Contact forces on a line: energy bounds for AAAABBB with masses 1 : 2

Particles on a continuous line, at zero total momentum, have H = Σpᵢ²/2mᵢ − Σgᵢⱼ δ(xᵢ − xⱼ), with ħ = 1, masses m_A = 1 and m_B = 2, and couplings g_AA = 0, g_AB = 3 and g_BB = −1. Like particles are bosons. Bound the bottom E of the spectrum of AAAABBB, and test its stability.

Bounds given as decimals are rounded outwards (lower ones down, upper ones up), and decimal values of ε down. Percentages come from the printed numbers.

Pairs. If the kinetic energy is shared out as Σaᵢⱼpᵢⱼ², with pᵢⱼ conjugate to xᵢ − xⱼ, each attractive pair contributes at least −g²/4a. With μ the reduced mass, the naive a = 1/(12μ) drops the pairs' overall motion, and Hall and Post's a = (mᵢ + mⱼ)/(2μΣm) does not. Their optimized version also mixes spectators' momenta into each pᵢⱼ (particles are numbered alphabetically). Percentages are gaps to the best upper bound, relative to its size.
The attractive pairs AB get a = 1/8 and E ≥ 12 × (−18) = −216 (322%), or a = 9/40 and E ≥ 12 × (−10) = −120 (134%). With p₁₅ = (p₁ − p₅)/2 − (83/474)(p₂ + p₃ + p₄) − (41/474)(p₆ + p₇), the shares can be a = 0.3653, rounded down, and E ≥ −73.92 (44%).

Orderings. Cut space into the orderings of the particles, and split each contact's g into shares y and y′ for the two orderings that meet there. In one ordering, give the particles numbers u that step up by y from left to right. Completing the squares |∂ᵢΨ + 2mᵢuᵢΨ|², with Σmu shifted to 0, absorbs those shares and leaves the energy ε = −2[Σmu² − (Σmu)²/Σm], so E ≥ min ε. One choice is y = g/2. Another is Barta's, 2mᵢuᵢ = −∂ᵢ ln ψ for ψ = exp(−Σκᵢⱼ|xᵢ − xⱼ|) with κ = μg, and then ε is ψ's local energy. Mirror images are counted together.
Here κ = 0 (AA), 2 (AB) and −1 (BB).
ordering | ε for y = g/2 | 2mu from ψ | its ε
AAAABBB | −34/5 | −6, −6, −6, −6, 10, 8, 6 | −122
AAABABB | −331/5 | −6, −6, −6, 6, −2, 8, 6 | −90
AAABBAB | −829/20 | −6, −6, −6, 6, 4, 2, 6 | −78
AAABBBA | −46/5 | −6, −6, −6, 6, 4, 2, 6 | −86
AABAABB | −274/5 | −6, −6, 2, −2, −2, 8, 6 | −66
AABABAB | −729/5 | −6, −6, 2, −2, 4, 2, 6 | −54
AABABBA | −1401/20 | −6, −6, 2, −2, 4, 2, 6 | −62
AABBAAB | −186/5 | −6, −6, 2, 0, 2, 2, 6 | −50
AABBABA | −309/5 | −6, −6, 2, 0, 2, 2, 6 | −58
AABBBAA | −10 | −6, −6, 2, 0, −2, 6, 6 | −74
ABAAABB | −199/5 | −6, −2, −2, −2, −2, 8, 6 | −50
ABAABAB | −594/5 | −6, −2, −2, −2, 4, 2, 6 | −38
ABAABBA | −1041/20 | −6, −2, −2, −2, 4, 2, 6 | −46
ABABAAB | −621/5 | −6, −2, −2, 0, 2, 2, 6 | −34
ABABABA | −162 | −6, −2, −2, 0, 2, 2, 6 | −42
ABBAAAB | −609/20 | −6, −2, −4, 2, 2, 2, 6 | −38
BAAAABB | −106/5 | −6, −2, −2, −2, −2, 8, 6 | −42
BAAABAB | −441/5 | −6, −2, −2, −2, 4, 2, 6 | −30
BAABAAB | −90 | −6, −2, −2, 0, 2, 2, 6 | −26
Halving is limited by ABABABA, where u = (0, 3/2, 3, 9/2, 6, 15/2, 9) and E ≥ −2[567/2 − 45²/10] = −162 (216%). Barta's choice is limited by AAAABBB, and gives E ≥ −122 (138%).

Best shares. Maximizing min ε, with y + y′ ≥ g at each contact, is a convex problem, whose solution is rounded here. The last column compares its multipliers with the orderings' probabilities in the best one-term trial state, each rounded so that they add up to 1.
ordering | y | ε | probability
AAAABBB | 0, 0, 0, 3.75, −0.5, −0.5 | −52.70 | 0.032 / 0.017
AAABABB | 0, 0, 2.85, −0.75, 2, −0.5 | −52.75 | 0.042 / 0.027
AAABBAB | 0, 0, 3.18, −0.5, 1, 0.46 | −52.68 | 0.053 / 0.039
AAABBBA | 0, 0, 3.43, −0.5, −0.5, 2.54 | −52.73 | 0.069 / 0.051
AABAABB | 0, 2.08, 0.15, 0, 2.33, −0.5 | −52.56 | 0.047 / 0.039
AABABAB | 0, 2.31, −0.18, 1.29, 0.67, 0.63 | −52.68 | 0.061 / 0.057
AABABBA | 0, 2.5, −0.43, 1.68, −0.5, 2.37 | −52.77 | 0.082 / 0.075
AABBAAB | 0, 2.61, −0.5, 1.71, 0, 0.94 | −52.55 | 0.063 / 0.067
AABBABA | 0, 2.81, −0.5, 1.32, −0.02, 2.06 | −52.49 | 0.089 / 0.088
AABBBAA | 0, 3.02, −0.5, −0.5, 3.02, 0 | −52.81 | 0.043 / 0.039
ABAAABB | 1.41, 0.92, 0, 0, 2.58, −0.5 | −52.88 | 0.043 / 0.045
ABAABAB | 1.57, 0.69, 0, 1.63, 0.42, 0.79 | −52.62 | 0.056 / 0.065
ABAABBA | 1.71, 0.5, 0, 2.02, −0.5, 2.21 | −52.61 | 0.080 / 0.086
ABABAAB | 1.76, 0.39, 0.69, 1.37, 0, 1.08 | −52.51 | 0.060 / 0.077
ABABABA | 1.92, 0.19, 0.98, 0.98, 0.19, 1.92 | −52.99 | 0.044 / 0.051
ABBAAAB | 2.04, −0.5, 2.31, 0, 0, 1.29 | −52.67 | 0.053 / 0.065
BAAAABB | 1.59, 0, 0, 0, 2.79, −0.5 | −52.49 | 0.027 / 0.034
BAAABAB | 1.43, 0, 0, 1.91, 0.21, 0.96 | −52.64 | 0.036 / 0.049
BAABAAB | 1.24, 0, 1.09, 1.09, 0, 1.24 | −52.94 | 0.020 / 0.029
So E ≥ −52.99, and with six decimals in y, E ≥ −52.67 (2.9%, 0.2 s).

Upper bounds. The state exp(−Σ c × gap between neighbours) is continuous if each rate c depends only on the two groups that the gap separates, and an ordering then has weight Π1/c, as does its mirror image.
Barta's ψ has c = 6 (A|AAABBB), 6 (B|AAAABB), 12 (AA|AABBB), 8 (AB|AAABB), 14 (BB|AAAAB), 18 (AAA|ABBB), 10 (AAB|AABB), 12 (ABB|AAAB) and 24 (BBB|AAAA), and the weighted mean of its ε gives E ≤ −48.22. Rates (5.7, 7.5, 11, 9.6, 14, 16, 11, 13, 21) give −50.68, and a sum of six such terms gives −51.20 (12 s).

Result. The same method bounds the fragments, whose energies are the break-up thresholds. For the whole cluster, −52.67 ≤ E ≤ −51.20. The thresholds obey E(AAABBB) ≥ −36.04, E(AAAABB) ≥ −31.70, E(AAABB) + E(AB) ≥ −25.38 and E(AABBB) + E(AA) ≥ −21.19, and the rest are no lower than the last, so AAAABBB is stable by at least 15.